What does it cost to align the spins of Ga¹²⁺?

Ga¹²⁺ (potassium-like gallium) has 19 electrons and a fixed nucleus, with H = Σᵢ(−½∇ᵢ² − 31/rᵢ) + W (continuum, nonrelativistic, atomic units), where W sums 1/rᵢⱼ over 171 pairs. Bound the lowest energy E(S) at total spin S = 1/2, 3/2, 7/2, 9/2, 11/2, 15/2, 17/2 and 19/2, and compare it with the ground state's, E₀.

Bounds, including those on the percentage cost of full polarization, are rounded outwards (lower ones down, upper ones up). Gaps and percentages come from the printed numbers.

The Hartree–Fock determinant [Ar] 3d ²D gives E₀ ≤ −1861.6. A multiplet of spin S or more has a component with 19/2 + S electrons up and 19/2 − S down, which fill levels separately. Without W, shell n holds n² of each at −480.5/n²:

S | up, by shell | down, by shell | Σ 1/(2n²) | E(S) ≥
1/2 | 1 + 4 + 5 | 1 + 4 + 4 | 5/2 | −2402.5
3/2 | 1 + 4 + 6 | 1 + 4 + 3 | 5/2 | −2402.5
7/2 | 1 + 4 + 8 | 1 + 4 + 1 | 5/2 | −2402.5
9/2 | 1 + 4 + 9 | 1 + 4 | 5/2 | −2402.5
11/2 | 1 + 4 + 9 + 1 | 1 + 3 | 77/32 | −2312.5
15/2 | 1 + 4 + 9 + 3 | 1 + 1 | 71/32 | −2132.3
17/2 | 1 + 4 + 9 + 4 | 1 | 17/8 | −2042.2
19/2 | 1 + 4 + 9 + 5 | 0 | 53/32 | −1591.7

This already excludes S = 19/2 for the ground state. Smearing the 19 electrons to Gaussians of width s lowers their repulsion, and their difference from a screening charge (charges q shaped like exp(−r²/a²)) has a positive Coulomb energy. Dropping that square gives Onsager's inequality W ≥ Σᵢu(rᵢ) − D, with u(r) = maxₛ[Σq erf(r/√(a² + s²))/r − 1/(√(2π)s)] and D = ΣΣqq′/√(π(a² + a′²)). That leaves independent electrons, whose lowest levels we add up. In −½∇² − 31/r + u with no condition on the spin, (q, a) = (2, 0.052), (6.8, 0.16), (10.1, 0.51) gives D ≤ 506.45 and, per electron, the lower bounds 1s² −394.42, 2s² −62.44, 2p⁶ −57.74, 3s² −18.33, 3p⁶ −16.69, 3d −13.88, so E₀ ≥ −1410.84 − 506.45 ≥ −1917.3.

Refitting the screening for each S, and taking a determinant of that spin, brackets each excitation energy:

S | determinant | E(S) ≤ | E(S) ≥ | E(S) − E₀
1/2 | [Ar] 3d | −1861.6 | −1917.3 | 0 to 55.7
3/2 | [Ne] 3s² 3p⁵ 3d² | −1859.1 | −1914.5 | 0 to 58.2
7/2 | [Ne] 3s² 3p³ 3d⁴ | −1854.4 | −1908.7 | 0 to 62.9
9/2 | [Ne] 3s 3p³ 3d⁵ | −1850.9 | −1904.2 | 0 to 66.4
11/2 | 1s² 2s² 2p⁵ 3s 3p³ 3d⁵ 4s | −1804.0 | −1853.9 | 7.7 to 113.3
15/2 | 1s² 2s² 2p³ 3s 3p³ 3d⁵ 4s 4p² | −1702.7 | −1744.5 | 117.1 to 214.6
17/2 | 1s² 2s 2p³ 3s 3p³ 3d⁵ 4s 4p³ | −1645.4 | −1682.6 | 179.0 to 271.9
19/2 | 1s 2s 2p³ 3s 3p³ 3d⁵ 4s 4p³ 4d | −1247.0 | −1273.5 | 588.1 to 670.3

Here are the certificates for four of these rows. For S = 9/2, (q, a) = (1.5, 0.047), (3.6, 0.12), (5.8, 0.24), (8, 0.55) and D ≤ 509.26 (the unrounded sum of self-energies near 19.1, 43.1, 55.9, 46.4 and cross terms near 47.3, 40.1, 24.5, 87.8, 57.7, 87.2). For S = 11/2, (q, a) = (1.8, 0.05), (5.3, 0.15), (7.6, 0.38), (4.3, 0.76) and D ≤ 478.58 (the unrounded sum of self-energies near 25.9, 74.7, 60.6, 9.71 and cross terms near 68.1, 40.3, 11.5, 111, 33.2, 43.4). For S = 17/2, (q, a) = (1.7, 0.051), (3.1, 0.14), (8.2, 0.38), (5.9, 0.94) and D ≤ 374.71 (the unrounded sum of self-energies near 22.6, 27.4, 70.6, 14.8 and cross terms near 39.9, 41.0, 12.0, 70.8, 21.7, 53.8). For S = 19/2, (q, a) = (1.1, 0.067), (3.3, 0.16), (8.1, 0.39), (6.4, 0.95) and D ≤ 329.29 (the unrounded sum of self-energies near 7.20, 27.2, 67.1, 17.2 and cross terms near 23.6, 25.4, 8.34, 71.6, 24.7, 57.0). Lower bounds on the filled levels:

subshell | S = 9/2 | S = 11/2 | S = 17/2 | S = 19/2
1s | 1↑ 1↓ −394.68 | 1↑ 1↓ −398.25 | 1↑ 1↓ −411.45 | 1↑ −423.00
2s | 1↑ 1↓ −62.11 | 1↑ 1↓ −64.15 | 1↑ −71.81 | 1↑ −75.34
2p | 3↑ 3↓ −57.47 | 3↑ 2↓ −59.78 | 3↑ −68.38 | 3↑ −72.73
3s | 1↑ −18.23 | 1↑ −18.90 | 1↑ −21.77 | 1↑ −22.79
3p | 3↑ −16.59 | 3↑ −17.29 | 3↑ −20.36 | 3↑ −21.52
3d | 5↑ −13.70 | 5↑ −14.47 | 5↑ −17.87 | 5↑ −19.00
4s | empty | 1↑ −8.43 | 1↑ −9.39 | 1↑ −9.70
4p | empty | empty | 3↑ −8.81 | 3↑ −9.15
4d | empty | empty | empty | 1↑ −8.12

So E(9/2) ≥ −1394.90 − 509.26 ≥ −1904.2, E(11/2) ≥ −1375.25 − 478.58 ≥ −1853.9, E(17/2) ≥ −1307.87 − 374.71 ≥ −1682.6 and E(19/2) ≥ −944.15 − 329.29 ≥ −1273.5. As −1853.9 > −1861.6, every ground state of Ga¹²⁺ has S ≤ 9/2. S = 9/2 is not excluded: its determinant is 10.7 above the best one, but its gap is 53.3. Between neighbouring rows the bounds prove E(11/2) < E(15/2), E(15/2) < E(17/2) and E(17/2) < E(19/2).

Each gap, split by evaluating the steps in the determinant, against its exchange energy X (uncertified):

S | gap | smearing loss | dropped square | the rest | X | gap/X
1/2 | 55.7 | 25.0 | 29.9 | 0.8 | 62.4 | 0.89
3/2 | 55.4 | 24.7 | 30.1 | 0.6 | 62.5 | 0.89
7/2 | 54.3 | 24.0 | 29.7 | 0.6 | 63.5 | 0.86
9/2 | 53.3 | 23.6 | 29.0 | 0.7 | 64.5 | 0.83
11/2 | 49.9 | 22.0 | 27.3 | 0.6 | 61.7 | 0.81
15/2 | 41.8 | 18.3 | 23.0 | 0.5 | 57.7 | 0.72
17/2 | 37.2 | 16.4 | 20.4 | 0.4 | 57.1 | 0.65
19/2 | 26.5 | 9.9 | 16.1 | 0.5 | 50.1 | 0.53

From S = 1/2 to 19/2 the antiparallel pairs, which no Fermi hole keeps apart, go from 90 to 0, and the smearing loss from 40% to 20% of X. Full polarization costs between 31.5% and 35.0% of the total binding energy.